Counting the bound states of the well 1/(1 + r⁴)

In the continuum in three dimensions, H = −∇² + V(r) (ħ = 1, mass ½), with V(r) = −80/(1 + r⁴). For E = 0, −20 and −44, limit the number N(ℓ) of levels below E with angular momentum ℓ, and the total Σ(2ℓ + 1)N(ℓ).

Limits and their constants are rounded outwards to the digits shown (lower ones down, upper ones up), before being turned into whole counts; bounds on q may have an extra margin. The tables' limits come from the printed numbers.

In t = ln r, N(ℓ) counts the levels of −d²/dt² − q below −λ², where λ = ℓ + ½ and q = r²(E − V). At E = 0, q = 80r²/(1 + r⁴), which peaks at r ≈ 1.0. As q ≤ 40.01 ≤ 6.5², only ℓ ≤ 5 can count (Hardy). Each nodal interval needs its own share of ∫q₊^p dt, where q₊ = max(q, 0) (Bargmann for p = 1, otherwise Glaser–Martin–Grosse–Thirring):
∫q₊ dt = 20π ≈ 62.832, times 1/2, gives N ≤ 31.42/λ
∫q₊² dt = 1600, times 3/16, gives N ≤ 300.0/λ³
∫q₊⁴ dt = 5120000/3 ≈ 1706700, times 945/8192, gives N ≤ 196900/λ⁷
∫√q₊ dt ≈ 16.583, times 2/π, gives N ≤ 10.56, as V is monotonic (Calogero–Cohn)
Solvable wells in t, with y ∝ r^b, give both limits. Pöschl and Teller's c + Ay/(1 + y)² has ⌈(√(A + b²/4) − 2√(λ² − c))/b − ½⌉ levels. A negative count means none. Interval arithmetic proves:
(a) Aimed at ℓ = 0, y = r^(5/2) allows q ≥ −0.08 + 148y/(1 + y)², so N ≥ ⌈4.391 − 4√(λ² + 0.08)/5⌉.
(b) Aimed at ℓ = 4, y = r³ allows q ≤ 5.06 + 140y/(1 + y)², so N ≤ ⌈3.476 − 2√(λ² − 5.06)/3⌉ for λ² > 5.06.
(c) Aimed at ℓ = 0, y = r^(5/2) allows q ≤ 0.23 + 188y/(1 + y)², so N ≤ ⌈5.008 − 4√(λ² − 0.23)/5⌉.
The table has the three integral limits that depend on λ, which are to be rounded down, and the lettered ones, which are to be rounded up. Then come the range that all the limits prove, Calogero and Cohn's included, and the true N from a validated node count.
ℓ | p=1 | p=2 | p=4 | (a) | (b) | (c) | proved | N
0 | 62.9 | 2400 | 25300000 | 3.93 | none | 4.90 | 4–5 | 5
1 | 20.95 | 88.9 | 11600 | 3.16 | none | 3.88 | 4 | 4
2 | 12.6 | 19.2 | 323 | 2.37 | 2.75 | 3.05 | 3 | 3
3 | 8.98 | 6.998 | 30.7 | 1.58 | 1.69 | 2.24 | 2 | 2
4 | 6.99 | 3.30 | 5.27 | 0.78 | 0.88 | 1.43 | 1 | 1
5 | 5.72 | 1.81 | 1.30 | −0.02 | 0.14 | 0.63 | 0–1 | 1
The total, 66, is bracketed by 4 + 12 + 15 + 14 + 9 = 54 and 5 + 12 + 15 + 14 + 9 + 11 = 66. For ℓ ≤ 5, Bargmann alone allows 347, and all the integrals 170.

At E = −20, q = 80r²/(1 + r⁴) − 20r², which peaks at r ≈ 0.83 and vanishes at 1.32. As q ≤ 23.6 ≤ 5.5², only ℓ ≤ 4 can count. The integrals are about 24.567, 390.96, 150600 and 7.84769, so N ≤ 12.29/λ, 73.31/λ³, 17380/λ⁷ and 4.996.
Morse's c + A(2y − y²) has ⌈(√A − √(λ² − c))/|b| − ½⌉ levels.
(a) Aimed at ℓ = 3, y = (r/0.83)^(3/2) allows q ≥ −10.68 + 34(2y − y²), so N ≥ ⌈3.387 − 2√(λ² + 10.68)/3⌉.
(b) Aimed at ℓ = 0, y = (r/0.86)² allows q ≥ 22(2y − y²), so N ≥ ⌈1.845 − λ/2⌉.
(c) Aimed at ℓ = 3, y = (r/0.78)⁴ allows q ≤ 4.58 + 80y/(1 + y)², so N ≤ ⌈1.792 − √(λ² − 4.58)/2⌉ for λ² > 4.58.
(d) Aimed at ℓ = 0, y = (r/0.65)³ allows q ≤ 0.17 + 120y/(1 + y)², so N ≤ ⌈3.186 − 2√(λ² − 0.17)/3⌉.
ℓ | p=1 | p=2 | p=4 | (a) | (b) | (c) | (d) | proved | N
0 | 24.6 | 587 | 2230000 | 1.18 | 1.59 | none | 2.998 | 2–3 | 2
1 | 8.20 | 21.8 | 1020 | 0.98 | 1.09 | none | 2.23 | 2–3 | 2
2 | 4.92 | 4.70 | 28.5 | 0.64 | 0.59 | 1.15 | 1.55 | 1–2 | 1
3 | 3.52 | 1.71 | 2.71 | 0.19 | 0.09 | 0.41 | 0.87 | 1 | 1
4 | 2.74 | 0.81 | 0.47 | −0.33 | −0.41 | −0.18 | 0.20 | 0 | 0
The total, 20, is bracketed by 2 + 6 + 5 + 7 = 20 and 3 + 9 + 10 + 7 = 29.

At E = −44, q = 80r²/(1 + r⁴) − 44r², which peaks at r ≈ 0.67 and vanishes at 0.951. As q ≤ 10.14 ≤ 3.5², only ℓ ≤ 2 can count. The integrals are about 9.5128, 63.807, 4483.1 and 4.7547, so N ≤ 4.757/λ, 11.97/λ³, 517.2/λ⁷ and 3.03.
(a) Aimed at ℓ = 0, y = (r/0.67)² allows q ≥ −0.09 + 8.9(2y − y²), so N ≥ ⌈0.991 − √(λ² + 0.09)/2⌉.
(b) Aimed at ℓ = 2, y = (r/0.65)⁴ allows q ≤ 1.94 + 33.2y/(1 + y)², so N ≤ ⌈1.025 − √(λ² − 1.94)/2⌉ for λ² > 1.94.
(c) Aimed at ℓ = 0, y = (r/0.57)³ allows q ≤ 0.15 + 44y/(1 + y)², so N ≤ ⌈1.767 − 2√(λ² − 0.15)/3⌉.
ℓ | p=1 | p=2 | p=4 | (a) | (b) | (c) | proved | N
0 | 9.52 | 95.8 | 66300 | 0.69 | none | 1.56 | 1–2 | 1
1 | 3.18 | 3.55 | 30.3 | 0.22 | 0.75 | 0.81 | 1 | 1
2 | 1.91 | 0.77 | 0.85 | −0.27 | −0.01 | 0.13 | 0 | 0
The total, 4, is bracketed by 1 + 3 = 4 and 2 + 3 = 5.